Conditions for an energy difference from 2-RDM bounds: 6 electrons in 7 orbitals of AlC⁺ at 1.90 Å

AlC⁺, with its nuclei 1.90 Å apart along z. We keep 6 electrons in 7 localized ROHF/cc-pVTZ orbitals of the triplet, and freeze the other 12. Filled in the mean field: 1 = σ(Al–C), 2 = σ′(Al–C). Half filled: 3 = px(C), 4 = py(C). Empty: 5 = σ*′(Al–C), 6 = py(Al), 7 = σ*(Al–C).

H = Σ h_pq E_pq + ½ Σ (pq|rs)(E_pq E_rs − δ_qr E_ps), where E_pq = a_p†a_q + b_p†b_q, and a and b annihilate up and down electrons. Our bounds are for this finite model, defined by these rounded integrals, with h_pq = h_qp, (pq|rs) = (qp|rs) = (rs|pq) and all others zero. Repulsion integrals under 12 were replaced by their mean field. All energies are in millihartree.
h11 = −3137, h22 = −2166, h33 = −2699, h44 = −2699, h55 = −2461, h66 = −1715, h77 = −1805, h12 = 140, h15 = 189, h17 = 206, h25 = 403, h27 = −157, h46 = 195, h57 = −296
(11|11) = 555, (11|22) = 329, (11|33) = 523, (11|44) = 523, (11|55) = 458, (11|66) = 274, (11|77) = 356, (22|22) = 333, (22|33) = 312, (22|44) = 312, (22|55) = 328, (22|66) = 298, (22|77) = 304, (33|33) = 546, (33|44) = 493, (33|55) = 435, (33|66) = 253, (33|77) = 329, (44|44) = 546, (44|55) = 435, (44|66) = 265, (44|77) = 329, (55|55) = 445, (55|66) = 264, (55|77) = 322, (66|66) = 306, (66|77) = 277, (77|77) = 317
(12|12) = 51, (13|13) = 101, (14|14) = 101, (15|15) = 79, (16|16) = 12, (17|17) = 45, (23|23) = 18, (24|24) = 18, (25|25) = 98, (26|26) = 53, (27|27) = 34, (34|34) = 27, (35|35) = 21, (37|37) = 16, (45|45) = 21, (46|46) = 36, (47|47) = 16, (56|56) = 15, (57|57) = 58, (67|67) = 19
(11|12) = −41, (11|15) = −66, (11|17) = −78, (11|25) = −107, (11|27) = 44, (11|46) = −71, (11|57) = 103, (22|27) = 13, (33|12) = −61, (33|15) = −34, (33|17) = −73, (33|25) = −112, (33|27) = 38, (33|46) = −73, (33|57) = 96, (44|12) = −61, (44|15) = −34, (44|17) = −73, (44|25) = −112, (44|27) = 38, (44|46) = −85, (44|57) = 96, (55|12) = −49, (55|17) = −55, (55|25) = −94, (55|46) = −58, (55|57) = 77, (66|12) = 27, (66|15) = −19, (66|25) = 28, (66|27) = 19, (66|46) = 13, (77|12) = 15, (77|15) = −47, (77|17) = −29, (77|27) = 18, (77|46) = −12, (77|57) = 23
(12|15) = −35, (12|17) = 19, (12|25) = 55, (12|46) = 35, (12|57) = −29, (13|23) = −24, (13|37) = −17, (14|16) = −17, (14|24) = −24, (14|26) = 31, (14|47) = −17, (14|67) = 24, (15|17) = 26, (15|25) = −18, (15|27) = −19, (15|57) = −16, (16|24) = 13, (17|25) = 20, (17|46) = 28, (17|57) = −33, (25|27) = −14, (25|46) = 42, (25|57) = −60, (26|56) = 20, (26|67) = 14, (27|57) = 17, (46|57) = −31

Let Δ be the energy of the lowest quartet with 7 electrons less that of the lowest triplet with 6, which is the energy of attaching an electron within these orbitals. The difference of two lower bounds only estimates Δ. A rigorous window takes each lower bound against the other state's upper bound, so its width is the sum of the two gaps. Which conditions narrow it? The variational 2-RDM (two-electron reduced density matrix) lower bound, or bootstrap, is a semidefinite program. Its unknowns are the one- and two-body moments (expectation values), and it minimizes ⟨H⟩ under conditions that the true state meets. The moments that it finds, the minimizer, need not be those of any state. They can be taken real, and averaged over spin rotations and the changes of orbitals' signs that leave H unchanged. For an open shell, averaging over rotations makes the program smaller but the bound weaker. We start with the sum rules ⟨N⟩ = 6, ⟨E_pq N⟩ = 6⟨E_pq⟩ and ⟨S²⟩ = 2 for the triplet, or ⟨N⟩ = 7, ⟨E_pq N⟩ = 7⟨E_pq⟩ and ⟨S²⟩ = 15/4 for the quartet, and with ⟨O†O⟩ ≥ 0 for every O that removes two electrons (the P condition), adds two (Q) or moves one (G). At each step we try further conditions, going on to larger ones, up to a limit, if none gains much. We shortlist them by their results, and from that list keep for both states the cheapest that narrows the window at least nine tenths as much as the best. Where a cost differs between the states we give the larger.

For orbital 1, say, n1 = E11, m1 = 2 − n1, q1 = n1 − 1, S1 is its spin, and z1, s1 and d1 project on zero, single and double occupation. Numbers are computed in floating point unless they are called proved. Proved bounds are rounded outwards. Unproved energies and gains can be off by 1 in their last digit, as we round them so that they add up. Working uses the printed numbers, an expectation value given without working uses the unrounded moments, and a 0 may be a small number rounded.

The upper bounds come from trial states. Their main configurations are given as the number of electrons in each orbital, with their weights rounded down.
With 6 electrons, the lowest triplet eigenvector is at −10398.734, with 2211000 83.3%, 2011200 6.6%, 2110110 2.2%, 2210010 1.6%, 2111100 1.2%, 2011101 0.92%.
With 7 electrons, the lowest quartet eigenvector is at −10663.315, with 2211100 80.6%, 2210110 6.8%, 2211001 2.9%, 2111200 2.2%, 2110210 1.3%, 2111101 1.2%.
They put Δ at −264.581.

Step 1. P, Q and G leave gaps of 28.948 and 30.991. So the difference of the two lower bounds has an error of −2.043, and the window on Δ has width 59.939.

We look at the triplet. We show a few of the moments, rounded, in units of 10⁻³. We mostly pick ones that differ a lot from the trial state's, or that a test below depends on.
moment | meaning | trial state | minimizer
n5 | electrons in σ*′(Al–C) | 214 | 399
q3 | excess electrons in px(C) | 0 | −143
s3 | px(C) singly occupied | 1000 | 846
q3q4 | excess electrons in px(C) times excess electrons in py(C) | 0 | −66
S3·S5 | spin correlation of px(C) and σ*′(Al–C) | 2 | 73
S4·S5 | spin correlation of py(C) and σ*′(Al–C) | 1 | 81
E31² | a pair from σ(Al–C) to px(C) | 0 | −89
Against the trial state, the minimizer changes the terms of H that move no electrons by +41.03. Among the others, it saves most on moving a pair from σ(Al–C) to px(C) (−8.97), then an electron from σ(Al–C) to σ*(Al–C) (−7.54), then an electron from σ′(Al–C) to σ*′(Al–C) (−6.91).

To find the numbered tests, we scan thousands of simple inequalities at the minimizer, and pick a few that it breaks, favouring short ones with a large estimated gain.

(1) X = −q3 − q4, or 2 less the electrons in px(C) and py(C), takes integer values, so X² ≥ X.
⟨X⟩ = ⟨−q3 − q4⟩ = −(−143) − (−38) = 181
⟨X²⟩ = ⟨2 − s3 − s4 + 2 q3q4⟩ = 2000 − 846 − 903 + 2(−66) = 119
⟨½X(X − 1)⟩ = ½(119) − ½(181) = −31, which is impossible. The trial state gives 3.9.

We look at the quartet.
moment | meaning | trial state | minimizer
n6 | electrons in py(Al) | 122 | 214
q5 | excess electrons in σ*′(Al–C) | 11 | −35
q4n6 | excess electrons in py(C) times electrons in py(Al) | −83 | −142
S2·S3 | spin correlation of σ′(Al–C) and px(C) | 10 | 30
E64 | an electron from py(C) to py(Al) | 222 | 272
Against the trial state, the minimizer changes the terms of H that move no electrons by +39.69. Among the others, it saves most on moving an electron from py(C) to py(Al) (−9.51), then an electron from σ(Al–C) to σ*(Al–C) (−9.46), then two electrons from σ′(Al–C) and py(C) to σ*′(Al–C) and py(Al) (−8.69).

Erdahl's T2 condition is ⟨O†O + OO†⟩ ≥ 0 for any sum O of products of a creator followed by two annihilators. The three-body terms cancel.
(2) This tests the amplitude for moving an electron from py(C) to py(Al) with the T2 operators u = E34a6, v = E35a2 and w = E36a6, writing (u,v) for ⟨u†v + vu†⟩.
(u,u) = ⟨½ + ½ q3 − ½ q4 − ½ q3q4 − ½ q3n6 + ½ q4n6 − 2 S3·S4⟩ = 500 + ½(−1) − ½(−65) − ½(0) − ½(−2) + ½(−142) − 2(226) = 10
(v,v) = ⟨½ − ½ q3 + ½ q5 + ½ m2q3 − ½ m2q5 − ½ q3q5 − 2 S3·S5⟩ = 500 − ½(−1) + ½(−35) + ½(0) − ½(71) − ½(1) − 2(238) = −29, which is already impossible
(w,w) = ⟨½ + ½ q3 − ½ n6 + d6 − ½ q3n6⟩ = 500 + ½(−1) − ½(214) + 38 − ½(−2) = 431.5
(u,v) = ⟨½ E62E45⟩ = ½(32) = 16
(u,w) = ⟨½ E64n6 + ½ E34E63⟩ = ½(−32) + ½(−254) = −143
(v,w) = ⟨½ E62E65⟩ = ½(−76) = −38
For O = 3u − 2v + w, (O,O) = 9(10) + 4(−29) + 431.5 − 12(16) + 6(−143) − 4(−38) = −492.5, which is impossible. The trial state gives 387. Mixing in 492.5/879.5 ≈ 56% of the trial state would repair it, so alone it can close at most that much of the gap.

(3) The spin of px(C) can couple to σ′(Al–C) only while that holds one electron, and S2·S3 is −¾ in a singlet and ¼ in a triplet. So S2·S3 ≤ ¼ s2.
⟨¼ s2 − S2·S3⟩ = ¼(49) − 30 = −17.75, which is impossible. The trial state gives 5.3.

T1 is like T2, but for products of three annihilators. T2′ extends T2 by letting each of its two squares add its own single annihilators, on any of the same orbitals, to O. Braces limit O to some orbitals. Three sets in braces give the orbitals for each of O's three factors. We can ask that a few orbitals have a positive reduced density matrix, with only the electron numbers and spins that the other orbitals can complete. Its higher moments are new unknowns, shared with any other condition on those orbitals.
A condition's cost is its number of Lagrange multipliers: one for an equation or inequality, and r(r + 1)/2 for each spin block with r rows, which makes 3724 for P, Q and G. Its gain is the rise in the bound when we add it and solve again.
To search for good orbitals for a type of condition, we estimate the gains of many choices for one state, solve with up to three of the most promising, and list the best for that state. Other candidates may just take the orbitals of a numbered test. In all we solve with 26 conditions, and list 13.
condition | cost | triplet's gain | quartet's gain | error | width
(1) alone | 1 | 0.511 | 0.000 | −2.554 | 59.428
(2) alone | 1 | 0.000 | 1.149 | −0.894 | 58.790
density matrix of {3,4} | 15 | 0.511 | 0.154 | −2.400 | 59.274
(3) for every choice of orbitals | 42 | 0.658 | 1.582 | −1.119 | 57.699
T2′ on {4,5} | 81 | 0.097 | 0.000 | −2.140 | 59.842
T2′ on {2,3} | 81 | 0.000 | 0.259 | −1.784 | 59.680
T2 on {3}†{5,6}{2,4,6} | 81 | 0.120 | 1.963 | −0.200 | 57.856
T2 on {1,7}†{3}{1,2,7} | 99 | 1.219 | 2.710 | −0.552 | 56.010
T1 on {3}{1,2,7}{1,5,7} | 126 | 2.204 | 3.198 | −1.049 | 54.537
T1 on {1,2,5,7} | 220 | 1.267 | 3.340 | +0.030 | 55.332
T2′ on {1,3,7} | 606 | 0.477 | 1.815 | −0.705 | 57.647
T1 on {1,2,3,5,7} | 875 | 4.237 | 5.996 | −0.284 | 49.706
T2′ on {2,4,5,6}†{3}{2,4,5,6} | 1039 | 0.938 | 3.690 | +0.709 | 55.311
We keep T1 on {1,2,3,5,7}, and the gaps become 24.711 and 24.995.

Step 2. The quartet has the larger gap.
moment | meaning | trial state | minimizer
n6 | electrons in py(Al) | 122 | 202
s4 | py(C) singly occupied | 906 | 868
z1 | σ(Al–C) empty | 4 | 17
m2n6 | holes in σ′(Al–C) times electrons in py(Al) | 72 | 183
E64 | an electron from py(C) to py(Al) | 222 | 260

The negative eigenvalues of the whole T1 matrix, over spin orbitals, add up to −642 in those units, with most weight on products of the orbitals 147 (7%), 236 (7%), 256 (5%) and 246 (5%). Those of T2 add up to −2578, led by 6†26 (3%), 4†26 (2%), 6†36 (2%) and 6†46 (2%).

(4) W = S1·S2 − 3 S1·S3 vanishes unless σ(Al–C) has an unpaired electron. If only orbital 2 has one too, W ≥ −¾, and if only 3 has, W ≥ −¾. If both have, W is −½ in the quartet and ½ ± ½√13 in the doublets. So, rounding down, W ≥ −(11/8) s1.
⟨(11/8) s1 + S1·S2 − 3 S1·S3⟩ = (11/8)(18) + (−7) − 3(10) = −12.25, which is impossible. The trial state gives 16.8. So alone it can close at most 12.25/29.05 ≈ 42% of the gap.

(5) The spin of px(C) can couple to py(C) only while that holds one electron. So S3·S4 ≤ ¼ s4.
⟨¼ s4 − S3·S4⟩ = ¼(868) − 228 = −11, which is impossible. The trial state gives 0.1.

Doublet or quartet limits O to that spin.
We solve with 25 conditions, and list 11.
condition | cost | triplet's gain | quartet's gain | error | width
(4) alone | 1 | 0.016 | 0.212 | −0.088 | 49.478
(5) alone | 1 | 0.000 | 0.605 | +0.321 | 49.101
T2′ on {1,3} | 81 | 0.000 | 0.178 | −0.106 | 49.528
T2 on {3,4,6} | 423 | 0.332 | 1.410 | +0.794 | 47.964
T2′ on {3,4,6} | 606 | 0.354 | 1.463 | +0.825 | 47.889
quartet T2 on {1,2,3,7}†{1,2,5}{2,3,5,7} | 666 | 2.169 | 1.778 | −0.675 | 45.759
quartet T2 on {1,2,5,7}†{1,5,6,7}{2,5,6,7} | 820 | 2.393 | 2.455 | −0.222 | 44.858
T1 on {4,6}{1,2,4,6}{1,2,5,6,7} | 1008 | 5.388 | 4.986 | −0.686 | 39.332
T2 on {1,2,5,7} | 2380 | 3.107 | 3.374 | −0.017 | 43.225
T2′ on {2,4,5,6}†{2,4,5}{2,4,5,6} | 2646 | 2.210 | 2.714 | +0.220 | 44.782
T1 on {1,2,4,5,6,7} | 2695 | 8.128 | 9.321 | +0.909 | 32.257
We keep T1 on {1,2,4,5,6,7}, and the gaps become 16.583 and 15.674. The window is narrower, but the two errors cancel less well than before.

Step 3. The triplet has the larger gap.
moment | meaning | trial state | minimizer
q3 | excess electrons in px(C) | 0 | −98
s3 | px(C) singly occupied | 1000 | 880
z1 | σ(Al–C) empty | 6 | 23
E64 | an electron from py(C) to py(Al) | 143 | 171
E31E73 | electrons from σ(Al–C) to px(C) and from px(C) to σ*(Al–C) | 25 | 93

(6) This tests the amplitude for moving an electron from σ(Al–C) to σ*(Al–C) with the T2′ operators u = a1E13, v = m1a3 and w = E73a1.
(u,u) = ⟨m1 − z1 − 2 S1·S3⟩ = 62 − 23 − 2(6) = 27
(v,v) = ⟨m1 + 2 z1⟩ = 62 + 2(23) = 108
(w,w) = ⟨1 − ½ m1 + q3 − ½ n7 − ½ m1q3 + ½ m1n7 − ½ q3n7 − 2 S3·S7⟩ = 1000 − ½(62) + (−98) − ½(35) − ½(10) + ½(38) − ½(10) − 2(−10) = 882.5
(u,v) = ⟨½ m1 + z1⟩ = ½(62) + 23 = 54
(u,w) = ⟨½ E71m1 + E31E73⟩ = ½(0) + 93 = 93
(v,w) = ⟨−½ E71m1 + ½ E31E73⟩ = −½(0) + ½(93) = 46.5
For O = 11u − 5v − w, (O,O) = 121(27) + 25(108) + 882.5 − 110(54) − 22(93) + 10(46.5) = −671.5, which is impossible. The trial state gives 1889. So alone it can close at most 671.5/2560.5 ≈ 26% of the gap.

We solve with 20 conditions, and list 10.
condition | cost | triplet's gain | quartet's gain | error | width
(6) alone | 1 | 0.102 | 0.052 | +0.859 | 32.103
(6) for every choice of orbitals | 210 | 0.102 | 0.148 | +0.955 | 32.007
T1 on {3}{1,2,4,6}{4,5,6,7} | 497 | 0.520 | 2.000 | +2.389 | 29.737
T2′ on {1,3,7} | 606 | 0.439 | 0.515 | +0.985 | 31.303
density matrix of {1,2,5,7} | 878 | 4.746 | 3.375 | −0.462 | 24.136
quartet T2 on {1,2,4,5,6,7}†{1,5,6,7}{2,5,6,7} | 1830 | 2.179 | 1.378 | +0.108 | 28.700
T2 on {1,2,4,5,6}†{3}{1,2,4,5,6,7} | 2295 | 1.373 | 2.936 | +2.472 | 27.948
T1 on {1,3,4,5,6,7} | 2695 | 0.509 | 1.238 | +1.638 | 30.510
T2′ on {1,2,5,7} | 2928 | 2.949 | 1.773 | −0.267 | 27.535
T2′ on {1,2,5,7}†{1,2,3,5}{2,3,5,7} | 6073 | 4.094 | 3.889 | +0.704 | 24.274
We keep the density matrix of {1,2,5,7}, and the gaps become 11.837 and 12.299.

Step 4. The quartet has the larger gap.
moment | meaning | trial state | minimizer
n6 | electrons in py(Al) | 122 | 166
S1·S3 | spin correlation of σ(Al–C) and px(C) | 5 | 9
S4·S6 | spin correlation of py(C) and py(Al) | 0 | −17
E64 | an electron from py(C) to py(Al) | 222 | 254
E34E63 | electrons from py(C) to px(C) and from px(C) to py(Al) | −220 | −256

(7) This tests the amplitude for moving an electron from py(C) to py(Al) with the T2 operators u = E34a5, v = E36a2 and w = E36a5.
(u,u) = ⟨½ − ½ q3q4 − ½ q3q5 + ½ q4q5 − 2 S3·S4⟩ = 500 − ½(−3) − ½(2) + ½(−20) − 2(230) = 30.5
(v,v) = ⟨½ m2 + ½ n6 + ½ m2q3 − ½ m2n6 − ½ q3n6 − 2 S3·S6⟩ = ½(117) + ½(166) + ½(−8) − ½(120) − ½(−9) − 2(39) = 4
(w,w) = ⟨½ + ½ q3 − ½ q5 − ½ q3q5 − ½ q3n6 + ½ q5n6 − 2 S3·S6⟩ = 500 + ½(−1) − ½(−7) − ½(2) − ½(−9) + ½(17) − 2(39) = 437
(u,v) = ⟨½ E64E25⟩ = ½(47) = 23.5
(u,w) = ⟨½ E64 + ½ E64q5 + E34E63⟩ = ½(254) + ½(−22) + (−256) = −140
(v,w) = ⟨−½ E52 − ½ E52q3 + ½ E52n6⟩ = −½(44) − ½(2) + ½(−62) = −54
For O = 5u − 3v + w, (O,O) = 25(30.5) + 9(4) + 437 − 30(23.5) + 10(−140) − 6(−54) = −545.5, which is impossible. The trial state gives 212.

(8) The spin of px(C) can couple to σ(Al–C) only while that holds one electron. So S1·S3 ≤ ¼ s1.
⟨¼ s1 − S1·S3⟩ = ¼(24.7) − 8.6 = −2.425, which is impossible. The trial state gives 1.07.

We solve with 17 conditions, and list 9.
condition | cost | triplet's gain | quartet's gain | error | width
(7) with any coefficients | 6 | 0.000 | 0.232 | −0.230 | 23.904
density matrix of {1,3} | 15 | 0.054 | 0.235 | −0.281 | 23.847
(8) for every choice of orbitals | 42 | 0.032 | 1.107 | +0.613 | 22.997
T2 on {3}†{5,6}{2,4,5} | 81 | 0.000 | 0.400 | −0.062 | 23.736
T2 on {1,2,3,7} | 2380 | 1.123 | 0.940 | −0.645 | 22.073
T2 on {2,3,4,6} | 2380 | 0.109 | 1.198 | +0.627 | 22.829
T1 on {1,2,3,4,5,6} | 2695 | 0.156 | 1.531 | +0.913 | 22.449
T2′ on {2,3,4,6} | 2928 | 0.110 | 1.300 | +0.728 | 22.726
quartet T2 on {1,2,4,5,6,7} | 4095 | 0.836 | 0.065 | −1.233 | 23.235
We keep T2 on {1,2,3,7}, and the gaps become 10.714 and 11.359. The window is narrower, but the two errors cancel less well than before.

Step 5. The quartet has the larger gap. The unit is now 10⁻⁴.
moment | meaning | trial state | minimizer
n6 | electrons in py(Al) | 1223 | 1610
S3·S6 | spin correlation of px(C) and py(Al) | 232 | 377
S4·S6 | spin correlation of py(C) and py(Al) | 0 | −177
E64 | an electron from py(C) to py(Al) | 2222 | 2517
E34E63 | electrons from py(C) to px(C) and from px(C) to py(Al) | −2202 | −2519

(9) The spin of px(C) can couple to py(Al) only while that holds one electron. So S3·S6 ≤ ¼ s6.
⟨¼ s6 − S3·S6⟩ = ¼(1174) − 377 = −83.5, which is impossible. The trial state gives 3.2.

(10) This tests the amplitude for moving an electron from py(C) to py(Al) with the T2 operators u = E34a2, v = E34a5 and w = E36a5.
(u,u) = ⟨½ − ½ q3 + ½ q4 + ½ m2q3 − ½ m2q4 − ½ q3q4 − 2 S3·S4⟩ = 84
(v,v) = ⟨½ − ½ q3q4 − ½ q3q5 + ½ q4q5 − 2 S3·S4⟩ = 325
(w,w) = ⟨½ + ½ q3 − ½ q5 − ½ q3q5 − ½ q3n6 + ½ q5n6 − 2 S3·S6⟩ = 4351
(u,v) = ⟨−½ E52q3 + ½ E52q4⟩ = 181
(u,w) = ⟨½ E52E64⟩ = −844
(v,w) = ⟨½ E64 + ½ E64q5 + E34E63⟩ = −1361
For O = 2u + 2v + w, (O,O) = 4(84) + 4(325) + 4351 + 8(181) + 4(−844) + 4(−1361) = −1385, which is impossible. The trial state gives 683. So alone it can close at most 1385/2068 ≈ 67% of the gap.

We solve with 14 conditions, and list 8.
condition | cost | triplet's gain | quartet's gain | error | width
(9) alone | 1 | 0.000 | 0.125 | −0.520 | 21.948
(10) alone | 1 | 0.000 | 0.178 | −0.467 | 21.895
(10) with any coefficients | 6 | 0.000 | 0.184 | −0.461 | 21.889
density matrix of {3,6} | 15 | 0.000 | 0.125 | −0.520 | 21.948
T2 on {2,3,4,5,6,7}†{3}{1,2,3,4,6} | 1785 | 0.101 | 1.222 | +0.476 | 20.750
T1 on {1,2,3,4,5,6} | 2695 | 0.148 | 1.198 | +0.405 | 20.727
T2′ on {2,3,4,6} | 2928 | 0.103 | 1.084 | +0.336 | 20.886
all of T1 | 6958 | 0.466 | 1.531 | +0.420 | 20.076
We keep all of T1, and the gaps become 10.248 and 9.828.

In one more step we solve with 6 conditions, but the one that we would keep narrows the window by only 2%. We stop without it.

For comparison, P, Q and G would leave 15.358 and 13.400 with all of T1 at a cost of 6958, or 3.067 and 3.490 with all of T2′ at a cost of 74781.

For the member of the multiplet with Sz = S, which S₊ annihilates, instead of the average over rotations, P, Q and G alone would cost 10675 and leave an energy gap of 9.671 for the triplet and 5.214 for the quartet.

For the conditions that we kept, the Lagrange multipliers write H as a constant plus terms with nonnegative expectation values (a sum-of-squares certificate, too long to print). Rounding them and the trial states, checking in exact arithmetic and rounding the result outwards proves −10408.983 ≤ E(triplet) ≤ −10398.733 and −10673.144 ≤ E(quartet) ≤ −10663.315.
So −274.411 ≤ Δ ≤ −254.332.